Ground-state conditions on ⟨X⟩ for the transverse-field Ising antiferromagnet on the centred pyrochlore lattice, J = (1, 0.6), h = 4

Spins 1/2 with Pauli matrices X, Y, Z sit on the infinite centred pyrochlore lattice (an extra site inside every tetrahedron). Its 3D cell has six sites (A1 to A4, B1, B2), and A2(0,1,0) is A2 shifted by (0,1,0) cells. Each cell's 20 bonds form two symmetry classes:
class 1, J₁ = 1: A1–A2, A1–A2(0,1,0), A1–A3, A1–A3(1,0,0), A1–A4, A1–A4(0,0,−1), A2–A3, A2–A3(1,−1,0), A2–A4, A2–A4(0,−1,−1), A3–A4, A3–A4(−1,0,−1) (making a connected net)
class 2, J₂ = 0.6: A1–B1, A1–B2, A2–B1(0,−1,0), A2–B2, A3–B1(−1,0,0), A3–B2, A4–B1(0,0,1), A4–B2 (spokes, making a connected net)
H = Σ J ZᵢZⱼ − h Σ Xᵢ counts each bond once, with h = 4. Bound x(B), the mean of ⟨X⟩ over the B sites, from both sides, for every periodic state that has the least energy per site, e.

Bounds and ranges are rounded outwards (lower ends down, upper ends up). Widths and percentages come from the printed numbers.

Let z₁, z₂ be the means of ⟨ZZ⟩ over each class and x(A), x(B) those of ⟨X⟩ over each letter's sites. Then e = 2z₁ + 0.8 z₂ − (8/3)x(A) − (4/3)x(B). A ground state is stationary, ⟨[H, O]⟩ = 0 for any local O. It is also stable, ⟨P†[H, P]⟩ ≥ 0, as no local operator P can lower its energy (Bratteli–Kishimoto–Robinson). Both conditions are linear in the state, so they survive averaging over symmetries.

Call B1 site 0 and its neighbours A1, A2(0,1,0), A3(1,0,0), A4(0,0,−1) sites 1 to 4. Then
  [H, Z₀]/2i = 4Y₀
  [H, Y₀]/2i = −4Z₀ − 0.6 X₀Z₁ − 0.6 X₀Z₂ − 0.6 X₀Z₃ − 0.6 X₀Z₄
For P = aZ₀ + ibY₀, stability reads a²(4x(B)) + 2ab(4) + b²(4x(B) − 2.4 z₂) ≥ 0 for all real a and b. So x(B) > 0 and, since |⟨ZZ⟩| ≤ 1, the determinant gives 4x(B)² + 2.4 x(B) ≥ 4. That alone proves x(B) ≥ 0.744.
Stationarity of Y₀Z₁, with equivalent strings merged, is
  −0.6 x(B) + 4⟨Y₀Y₁⟩ − 4z₂ − 1.8 ⟨X₀Z₁Z₂⟩ = 0.

Any state bounds e from above. These repeat a unit along the given cell vectors, perhaps with commuting or disjoint gates on top, so that interval arithmetic can evaluate them on the infinite lattice.
optimized unit | repeated by | e ≤
six unentangled spins | (1,0,0) (0,1,0) (0,0,1) | −4 + 10⁻⁶
six spins with 20 commuting gates exp(−iθSᶻSᶻ), one a bond, in local axes | (1,0,0) (0,1,0) (0,0,1) | −4.1162
one 16-site and two 1-site clusters | (1,0,0) (1,−1,1) (0,1,2) | −4.0711
one 16-site and one 8-site cluster joined by four 4-site gates | (1,0,0) (1,−2,0) (0,1,2) | −4.1123

The matrix ⟨P†Q⟩ over any list of operators is positive semidefinite in every state. A ground state averaged over symmetries keeps its energy, so entries can be equated under translations and 48 point operations, and many vanish or coincide by spin symmetries and time reversal. Optimizing over the remaining entries, or moments, is a semidefinite program, whose dual certificate is verified in interval arithmetic. Lists are centred on A1 and B1, with 1 included, and reach is the sum of an operator's sites' distances from the centre, in bonds. This positivity uses X, Y, Z to reach 2 (99+63); H's own bond strings to reach 3 (44+26); other Pauli strings on bonds to reach 2 (160+80). Stability uses X, Y, Z to reach 2 (99+63); bond strings to reach 1 (72+36). The equations come from those short products O of two listed operators whose commutator needs no new moment. Each row minimizes and maximizes x(B), and also e where no trial energy is assumed.
row | constraints | moments | equations | x(B) | width, of the possible 2 | e | seconds for x(B)
1 | positivity, and e at most the unentangled state's | 642 | 0 | 0.896 to 1.000 | 5.2% | ≥ −4.1198 | 2
2 | positivity, and e at most the best trial state's | 642 | 0 | 0.987 to 0.999 | 0.60% | ≥ −4.1198 | 2
3 | positivity and stationarity, with no trial state | 642 | 21 | −0.995 to 0.999 | 99.7% | −4.1198 to 4.3999 | 2
4 | row 3, and stability for P on one site | 642 | 21 | 0.981 to 0.995 | 0.70% | −4.1198 to −4.0041 | 2
5 | row 3, and stability for sums of one-site operators | 771 | 46 | 0.993 to 0.995 | 0.10% | −4.1197 to −4.1093 | 3
6 | row 5, with bond strings in those sums | 1441 | 146 | 0.993 to 0.994 | 0.050% | −4.1197 to −4.1187 | 9
7 | row 6 without stationarity | 1441 | 0 | 0.993 to 0.995 | 0.10% | −4.1198 to −4.1183 | 8
8 | row 6, and e at most the best trial state's | 1441 | 146 | 0.993 to 0.994 | 0.050% | ≥ −4.1197 | 8
9 | row 8 with longer lists | 2729 | 146 | 0.993 to 0.994 | 0.050% | ≥ −4.1196 | 63

Row 9 takes H's own bond strings to reach 4 (80+50); products of spins two steps apart to reach 2 (360+144) for positivity. The trial energy alone (row 2) leaves a window of 0.012, stability and stationarity alone (row 6) leave 0.001, and together (row 8) they leave 0.001. With no wavefunction at all, the conditions prove e ≤ −4.1187, which beats every trial state here.

The rows' certificates aren't printed. Row 9 gives the best lower bound on e, and row 6 the best upper one. So −4.1196 ≤ e ≤ −4.1187.
The result is 0.993 ≤ x(B) ≤ 0.994, from row 6. The unentangled state has 1.000, which is ruled out, and the best trial state has 0.994. Row 8 also bounds other symmetry-averaged means:
mean | proved range
z₁ | −0.088 to −0.086
z₂ | −0.048 to −0.047
x(A) | 0.967 to 0.969
ZZ on A1–B1(−1,0,0) (2 steps apart) | 0.005 to 0.007
ZZ on A1–A2(1,0,0) (2 steps apart) | 0.007 to 0.014
ZZ on A1–A1(1,−1,0) (3 steps apart) | −0.013 to 0.010

At other fields, row 6 needs no trial state to give:
h | x(B) | e | width of e's range, relative to its lower end
1 | 0.926 to 0.980 | −1.3004 to −1.2393 | 4.7%
2 | 0.982 to 0.985 | −2.1977 to −2.1887 | 0.41%
3 | 0.990 to 0.991 | −3.1488 to −3.1464 | 0.076%
5 | 0.995 to 0.996 | −5.1002 to −5.0997 | 0.0098%
6 | 0.996 to 0.997 | −6.0862 to −6.0858 | 0.0066%
8 | 0.997 to 0.999 | −8.0674 to −8.0672 | 0.0025%